A particle in a polyomino of 15 squares with three partitions

A B C · ·
· D E F G
H I J K ·
L M N O ·

A to O are unit squares. Walls of zero thickness stand between B and C, between E and F and between E and J. Bound the lowest eigenvalue λ of the continuum −∇² in the lettered region, with ψ = 0 on its walls. Which shared edges matter most to the lower bound?

Bounds are rounded outwards (lower ones down, upper ones up). Gaps and losses come from the printed bounds.

Enlarging the region lowers λ, so the enclosing 5×4 box gives λ ≥ π²(1/25 + 1/16) ≥ 1.011. Rounding it into a disc of the same area 15 also lowers it (Faber–Krahn), so λ ≥ 2.4048²π/15 ≥ 1.211. Along a wall-to-wall chord of length ℓ, the kinetic energy is at least π²/ℓ² per unit probability. Summed over the axis-parallel chords through a point, 1/ℓ² is 1/16 + 1/16 = 1/8 in I and M; 1/16 + 1/9 = 25/144 in K and O; 1/16 + 1/4 = 5/16 in B, D, H, J, L and N; 1/9 + 1/4 = 13/36 in F; 1/4 + 1/4 = 1/2 in E; 1/4 + 1 = 5/4 in A, C and G. So λ ≥ π²/8 ≥ 1.233.

The inscribed 4×2 rectangle HIJKLMNO gives λ ≤ 5π²/16 ≤ 3.085. A better trial state mixes the normalized ground states of three rectangles, each extended by zero: u₁ on HIJKLMNO (4×2, level 3.085), u₂ on BDIM (1×4, level 10.49) and u₃ on FKO (1×3, level 10.97). Where they overlap, (∫uᵢuⱼ, ∫∇uᵢ·∇uⱼ) is (0.347, 0.430) for u₁u₂; (0.194, 0.334) for u₁u₃. These are rounded to the safe side, and ψ = 20u₁ + 2u₂ + u₃ has ∫ψ² ≥ 440.52 and ∫|∇ψ|² ≤ 1334.69, so λ ≤ 3.030.

Hersch's method gives each shared edge its own number p, and adds p∫ψ² over that edge to the energy on one side and −p∫ψ² on the other, which changes nothing in total. Each square then separates into intervals with these Robin coefficients at their ends (∞ at walls), and λ is at least the lowest square's level. The table gives each interval's two coefficients and its ground state, with rounded constants and coordinates measured within the square, and adds up the exact levels, each rounded down.

square | x ends: ground state | y ends: ground state | level ≥
A | (∞, −2.7): sinh(2.67x) | (∞, ∞): sin(πy) | −7.153 + 9.869 = 2.716
B | (2.7, ∞): sin(2.41(1−x)) | (−1.8, ∞): sinh(1.68(1−y)) | 5.819 − 2.819 = 3.000
C | (∞, ∞): sin(πx) | (−2.7, ∞): sinh(2.67(1−y)) | 9.869 − 7.153 = 2.716
D | (∞, 1.8): sin(2.25x) | (−1.5, 1.8): sinh(1.49(1−y) + 1.2) | 5.046 − 2.207 = 2.839
E | (−1.8, ∞): sinh(1.68(1−x)) | (∞, 2.7): sin(2.41y) | −2.819 + 5.819 = 3.000
F | (∞, 2.7): sin(2.41x) | (−1.8, ∞): sinh(1.68(1−y)) | 5.819 − 2.819 = 3.000
G | (−2.7, ∞): sinh(2.67(1−x)) | (∞, ∞): sin(πy) | −7.153 + 9.869 = 2.716
H | (∞, −1.1): sinh(0.553x) | (0.3, ∞): sin(1.74(1−y)) | −0.307 + 3.032 = 2.725
I | (1.1, 0.5): cos(1.16x − 0.76) | (0.2, 1.5): cos(1.11y − 0.18) | 1.353 + 1.234 = 2.587
J | (−0.5, 0.5): exp(−0.5x) | (0.2, ∞): sin(1.69(1−y)) | −0.250 + 2.851 = 2.601
K | (−0.5, ∞): sin(1.17(1−x)) | (0.1, 1.8): sin(1.11(1−y) + 0.55) | 1.358 + 1.229 = 2.587
L | (∞, −0.7): sin(0.921x) | (∞, −0.3): sin(1.35y) | 0.847 + 1.829 = 2.676
M | (0.7, 0): cos(0.751(1−x)) | (∞, −0.2): sin(1.43y) | 0.563 + 2.050 = 2.613
N | (0, 0.8): cos(0.791x) | (∞, −0.2): sin(1.43y) | 0.625 + 2.050 = 2.675
O | (−0.8, ∞): sin(0.759(1−x)) | (∞, −0.1): sin(1.50y) | 0.576 + 2.263 = 2.839

Hence λ ≥ 2.587, set by I and K. Subdividing tightens this. Each row below uses the optimal p on its grid for the lower bound, and Rayleigh–Ritz with piecewise biquadratic functions for the upper one. Graded parts grow as 1:3:5:… from both ends.

parts per side | numbers p | functions | lower | upper | gap/upper | time
1 | 17 | 35 | 2.643 | 2.890 | 8.5% | 6 ms
2 equal | 94 | 189 | 2.721 | 2.858 | 4.8% | 20 ms
4 equal | 428 | 857 | 2.774 | 2.844 | 2.5% | 30 ms
8 equal | 1816 | 3633 | 2.803 | 2.838 | 1.2% | 0.1 s
8 graded | 1816 | 3633 | 2.818 | 2.834 | 0.56% | 0.3 s
16 graded | 7472 | 14945 | 2.8277 | 2.8323 | 0.16% | 0.7 s

The certificate's 2.587 closes 85% of the gap between the chords' 1.233 and the upper bound 2.8323.

The undivided squares give 2.643 with optimal p. Here one edge at a time is held at p = 0, a plain Neumann cut, and the others are re-optimized.

edge | size of its best p | λ ≥ | loss
D–I | 1.59 | 2.242 | 0.401
H–I | 1.15 | 2.361 | 0.282
D–E | 1.89 | 2.472 | 0.171
I–J | 0.49 | 2.514 | 0.129
N–O | 0.89 | 2.562 | 0.081
F–K | 1.89 | 2.572 | 0.071
L–M | 0.68 | 2.583 | 0.060
C–E | 2.71 | 2.595 | 0.048
J–K | 0.47 | 2.606 | 0.037
J–N | 0.22 | 2.615 | 0.028
I–M | 0.20 | 2.619 | 0.024
F–G | 2.71 | 2.622 | 0.021
B–D | 1.89 | 2.625 | 0.018
H–L | 0.33 | 2.630 | 0.013

No other edge costs more than the last row. The largest p, 2.71 at A–B (tied with two others), isn't the most needed: its two squares hold <0.1% of the best trial state, and those of D–I hold 27%.